Thermal correlation of the spin-½ Ising ferromagnet in a tilted field on the pyrochlore lattice at T = 6

The infinite pyrochlore lattice has sites A, B, C and D in each cell (x,y,z). The bonds are A–B, A–B(−1,0,0), A–C, A–C(0,−1,0), A–D, A–D(0,0,−1), B–C, B–C(1,−1,0), B–D, B–D(1,0,−1), C–D, C–D(0,1,−1) and their translates, where a bare letter means cell 0. Each site has Pauli matrices X, Y, Z, and H is the sum of −ZᵢZⱼ over bonds and −2 Xᵢ − Zᵢ over sites. Bound ⟨Z₁Z₂⟩, where spin 1 is on A and spin 2 is on B, in any equilibrium state at temperature T = 6 that has all of H's symmetries.

Bounds are rounded outwards (lower ones down, upper ones up), unless marked "about". Gaps come from the printed numbers.

In equilibrium no local operator a can lower the free energy, which gives the energy–entropy balance ⟨a†[H,a]⟩/T ≥ ⟨a†a⟩ ln(⟨a†a⟩/⟨aa†⟩). The right side is convex, and so at least its tangent (1 + t)⟨a†a⟩ − c⟨aa†⟩ whenever c ≥ eᵗ.

Number the nearby sites 3 = B(−1,0,0), 4 = C, 5 = C(0,−1,0), 6 = D, 7 = D(0,0,−1), 8 = A(1,0,0), 9 = C(1,−1,0), 10 = D(1,0,−1). Then [H, X₁] = −2iY₁Z₂ − 2iY₁Z₃ − 2iY₁Z₄ − 2iY₁Z₅ − 2iY₁Z₆ − 2iY₁Z₇ − 2iY₁ and [H, Z₁] = 4iY₁, and so on. Symmetry, with complex conjugation, reduces the averages needed below to m₁ = ⟨Z₁Z₂⟩, m₂ = ⟨X₁⟩, m₃ = ⟨Z₁⟩, m₄ = ⟨X₁Z₂⟩, m₅ = ⟨X₁X₂⟩, m₆ = ⟨Y₁Y₂⟩, m₇ = ⟨Z₂Z₃⟩, m₈ = ⟨Z₂Z₅⟩, m₉ = ⟨Z₁Z₂Z₃⟩, m₁₀ = ⟨Z₁Z₂Z₄⟩, m₁₁ = ⟨Z₁Z₂Z₅⟩, m₁₂ = ⟨X₁Z₂Z₄⟩, m₁₃ = ⟨X₁Z₂Z₃⟩ and m₁₄ = ⟨X₁Z₂Z₅⟩. Each inequality is scaled to whole numbers.

For a lower bound:
a = X₂ + iY₂ + Z₂ has ⟨a†a⟩ = 3 + 2m₂ − 2m₃, ⟨aa†⟩ = 3 − 2m₂ + 2m₃ and ⟨a†[H,a]⟩ = 4 + 24m₁ + 6m₂ − 24m₃ − 12m₄, and with t = 1/4, c = 9/7 gives 65 + 336m₁ − 342m₂ + 90m₃ − 168m₄ ≥ 0.
a = X₂ + iY₂ has ⟨a†a⟩ = 2 − 2m₃, ⟨aa†⟩ = 2 + 2m₃ and ⟨a†[H,a]⟩ = −4 + 24m₁ + 4m₂ − 20m₃, and with t = −1/4, c = 11/14 gives −25 + 168m₁ + 28m₂ − 11m₃ ≥ 0.
a = X₂ + iY₂ − Z₂ has ⟨a†a⟩ = 3 − 2m₂ − 2m₃, ⟨aa†⟩ = 3 + 2m₂ + 2m₃ and ⟨a†[H,a]⟩ = −12 + 24m₁ + 10m₂ − 16m₃ + 12m₄, and with t = −1/2, c = 5/8 gives −39 + 96m₁ + 94m₂ − 10m₃ + 48m₄ ≥ 0.
Stationarity, ⟨[H, Y₂]⟩ = 0, gives m₂ − 2m₃ + 6m₄ = 0.
Added with weights 3, 13, 7, 30, these make −403 + 3864m₁ + 26m₂ − 3m₃ + 12m₄ ≥ 0. As no m exceeds 1 in size, m₁ ≥ 181/1932, about 0.094.

For an upper bound:
a = X₁X₂ + Y₁Y₂ + Z₁Z₂ has ⟨a†a⟩ = 3 − 2m₁ − 2m₅ − 2m₆, ⟨aa†⟩ = 3 − 2m₁ − 2m₅ − 2m₆ and ⟨a†[H,a]⟩ = 24m₁ − 8m₇ − 16m₈, and with t = 0, c = 1 gives 3m₁ − m₇ − 2m₈ ≥ 0.
a = X₂ + iY₂ − Z₁X₂ − iZ₁Y₂ has ⟨a†a⟩ = 4 + 4m₁ − 8m₃, ⟨aa†⟩ = 4 − 4m₁ and ⟨a†[H,a]⟩ = 56m₁ + 16m₂ − 40m₃ − 16m₄ + 8m₇ + 16m₈ − 8m₉ − 16m₁₀ − 16m₁₁, and with t = 3/2, c = 9/2 gives 6 − 14m₁ + 2m₂ + 10m₃ − 2m₄ + m₇ + 2m₈ − m₉ − 2m₁₀ − 2m₁₁ ≥ 0.
a = −iY₂ − Z₂ + Z₁X₂ has ⟨a†a⟩ = 3 + 2m₁ + 2m₂, ⟨aa†⟩ = 3 − 2m₁ − 2m₂ and ⟨a†[H,a]⟩ = 12 + 36m₁ + 14m₂ + 8m₃ + 2m₄ + 4m₆ + 4m₇ + 8m₈ + 4m₁₂ + 2m₁₃ + 4m₁₄, and with t = 2, c = 15/2 gives 93 − 90m₁ − 112m₂ + 8m₃ + 2m₄ + 4m₆ + 4m₇ + 8m₈ + 4m₁₂ + 2m₁₃ + 4m₁₄ ≥ 0.
a = X₂ − iY₂ + Z₁X₂ − iZ₁Y₂ has ⟨a†a⟩ = 4 + 4m₁ + 8m₃, ⟨aa†⟩ = 4 − 4m₁ and ⟨a†[H,a]⟩ = 16 + 72m₁ + 16m₂ + 72m₃ + 16m₄ + 8m₇ + 16m₈ + 8m₉ + 16m₁₀ + 16m₁₁, and with t = 2, c = 15/2 gives 31 − 45m₁ + 4m₂ − 18m₃ + 4m₄ + 2m₇ + 4m₈ + 2m₉ + 4m₁₀ + 4m₁₁ ≥ 0.
Added with weights 57, 25, 1, 14, these make 677 − 899m₁ − 6m₂ + 6m₃ + 8m₄ + 4m₆ + 3m₉ + 6m₁₀ + 6m₁₁ + 4m₁₂ + 2m₁₃ + 4m₁₄ ≥ 0. As no m exceeds 1 in size, m₁ ≤ 726/899, about 0.808.

Imposing this for every a on k connected sites, at 12 equally spaced t up to ±1.1, with stationarity and positive density matrices on k + 1 sites, is a semidefinite program. Gaps are relative to the last interval's midpoint, 0.567.
k | shapes of k sites | unknown averages | m₁ ≥ | m₁ ≤ | gap | time
1 | 1 | 6 | 0.124 | 0.992 | 153% | 0.07 s
2 | 1 | 40 | 0.178 | 0.919 | 131% | 0.3 s
3 | 3 | 345 | 0.214 | 0.919 | 124% | 16 s
The short upper bound above beats the rows k = 2 and 3, whose grid lacks its t = 0, 3/2 and 2.

At k = 3, the range is [−0.334, 0.920] without the balance inequalities, [0.197, 0.919] with only the negative t, [0.112, 0.919] with only the positive t, and [0.208, 0.919] with four t up to ±0.9. Leaving out stationarity gives [0.197, 0.928]. At other temperatures, with the t spaced to suit, it is [0.039, 0.062] at T = 24, [0.080, 0.206] at T = 12, [0.264, 0.919] at T = 3 and [0.217, 0.919] at T = 3/2.